Where the heavier nuclei go in HeH₅⁶⁺ as a piece of the triangular lattice

Sites 1–6 are fixed in the xy plane at (0,0), (2,0), (3,1), (4,2), (6,2) and (8,2), with x in units of 0.55 and y in units of 0.55√3. Arrangement I has He on 1; II has He on 2; III has He on 3; IV has He on 4; V has He on 5; VI has He on 6. The other sites hold protons. An electron in ℝ³ has H = −½Δ − Σ Zᵢ/rᵢ in atomic units, Zᵢ being the 6 charges and rᵢ its distances to them. How do I, II, III, IV, V and VI rank by the ground energy E, and by E + U with the nuclear repulsion U?

Bounds are rounded outwards (lower ones down, upper ones up). Differences and the percentage come from the printed bounds.

First, each one's point group, its repulsion, and the upper bound from an atomic orbital exp(−Zᵢrᵢ) on the best site:
I (Cs): U = 6/1.1 + 3/√3.63 + 2/2.2 + 4/√8.47 + 3/√14.52 + 2/√22.99 is in [10.517059, 10.517060]. Site 1 feels the potential 1/1.1 + 1/1.91 + 1/2.91 + 1/3.81 + 1/4.79 ≈ 2.25, and gives E ≤ −4.21.
II (Cs): U = 7/1.1 + 2/√3.63 + 3/2.2 + 4/√8.47 + 3/√14.52 + 1/√22.99 is in [11.147272, 11.147273]. Site 2 feels the potential 2/1.1 + 1/2.2 + 1/2.91 + 1/3.81 ≈ 2.88, and gives E ≤ −4.80.
III (Cs): U = 7/1.1 + 4/√3.63 + 2/2.2 + 4/√8.47 + 2/√14.52 + 1/√22.99 is in [11.480022, 11.480023]. Site 3 feels the potential 2/1.1 + 2/1.91 + 1/2.91 ≈ 3.21, and gives E ≤ −5.13.
IV (Cs): U = 7/1.1 + 2/√3.63 + 4/2.2 + 4/√8.47 + 2/√14.52 + 1/√22.99 is in [11.339385, 11.339386]. Site 4 feels the potential 2/1.1 + 2/2.2 + 1/2.91 ≈ 3.07, and gives E ≤ −4.99.
V (Cs): U = 7/1.1 + 3/√3.63 + 2/2.2 + 4/√8.47 + 3/√14.52 + 1/√22.99 is in [11.217590, 11.217591]. Site 5 feels the potential 2/1.1 + 1/1.91 + 1/2.91 + 1/3.81 ≈ 2.95, and gives E ≤ −4.87.
VI (Cs): U = 6/1.1 + 2/√3.63 + 3/2.2 + 4/√8.47 + 3/√14.52 + 2/√22.99 is in [10.446741, 10.446742]. Site 6 feels the potential 1/1.1 + 1/2.2 + 1/2.91 + 1/3.81 + 1/4.79 ≈ 2.18, and gives E ≤ −4.14.

By Lieb's monotonicity theorem, E can't fall if none of the 15 distances shrinks. No matching of equal nuclei does that for any two of I, II, III, IV, V and VI.

Write E = −k²/2. Relative to −½Δ + k²/2, each k/rᵢ has the eigenvalue 1/n on the nth shell of Sturmians (hydrogen orbitals with exponent k) about its site. Raising these to 1/(N+1) past shell N can only strengthen the attraction, and dropping them only weaken it, so finite matrices enclose E (Birman–Schwinger). The table has these enclosures, and how many of the 15 pairs they order.
N | I | II | III | IV | V | VI | by E | by E+U | time
2 | [−6.83, −3.06] | [−6.93, −3.39] | [−6.93, −3.47] | [−6.93, −3.44] | [−6.93, −3.38] | [−6.83, −2.97] | 0 | 0 | 90 ms
4 | [−5.09, −3.84] | [−5.42, −4.28] | [−5.53, −4.60] | [−5.48, −4.48] | [−5.44, −4.33] | [−5.04, −3.78] | 0 | 0 | 0.1 s
6 | [−4.68, −4.20] | [−5.10, −4.66] | [−5.31, −5.03] | [−5.24, −4.94] | [−5.13, −4.70] | [−4.61, −4.14] | 7 | 0 | 0.3 s
8 | [−4.57, −4.35] | [−5.02, −4.83] | [−5.26, −5.15] | [−5.18, −5.06] | [−5.05, −4.87] | [−4.50, −4.29] | 12 | 5 | 1.3 s
10 | [−4.53, −4.42] | [−4.987, −4.898] | [−5.243, −5.187] | [−5.162, −5.103] | [−5.021, −4.932] | [−4.46, −4.35] | 13 | 9 | 5.5 s

N = 10 leaves open I/VI, II/V in E, and I/VI, II/III, II/IV, II/V, III/V, IV/V in E + U. The ground state is invariant under its point group, and the same shells give a floor ρ under the second invariant level. So an invariant Gaussian trial function with variance σ² has Temple's E ≥ ⟨H⟩ − σ²/(ρ − ⟨H⟩).
I: 492 functions (17 s) give E ≤ ⟨H⟩ ≤ −4.487908 and σ² ≤ 0.000116; with ρ = −3.93, E(I) ≥ −4.487908 − 0.000116/0.557908 ≥ −4.48812.
II: 492 functions (17 s) give E ≤ ⟨H⟩ ≤ −4.955645 and σ² ≤ 0.000133; with ρ = −3.95, E(II) ≥ −4.955645 − 0.000133/1.005645 ≥ −4.95578.
III: 492 functions (16 s) give E ≤ ⟨H⟩ ≤ −5.2223818 and σ² ≤ 0.000135; with ρ = −3.88, E(III) ≥ −5.2223818 − 0.000135/1.3423818 ≥ −5.22249.
IV: 492 functions (17 s) give E ≤ ⟨H⟩ ≤ −5.140000 and σ² ≤ 0.000136; with ρ = −3.85, E(IV) ≥ −5.140000 − 0.000136/1.29 ≥ −5.14011.
V: 492 functions (17 s) give E ≤ ⟨H⟩ ≤ −4.989810 and σ² ≤ 0.000133; with ρ = −3.95, E(V) ≥ −4.989810 − 0.000133/1.03981 ≥ −4.98994.
VI: 492 functions (17 s) give E ≤ ⟨H⟩ ≤ −4.417260 and σ² ≤ 0.000118; with ρ = −3.93, E(VI) ≥ −4.417260 − 0.000118/0.48726 ≥ −4.41751.

With the best bounds above, the differences in E are IV − III in [0.08227, 0.08249], V − IV in [0.15006, 0.15030], II − V in [0.03403, 0.03430], I − II in [0.46752, 0.46788] and VI − I in [0.07039, 0.07086]. So III < IV < V < II < I < VI. The widest enclosure is 0.031% of the least difference between III and VI, 0.8048718. The differences in E + U are VI − I in [0.00007, 0.00055], II − VI in [0.16201, 0.16240], IV − II in [0.00764, 0.00790], V − IV in [0.02826, 0.02851] and III − V in [0.02975, 0.03000]. So I < VI < II < IV < V < III. I beats VI and IV beats V in spite of more repulsion.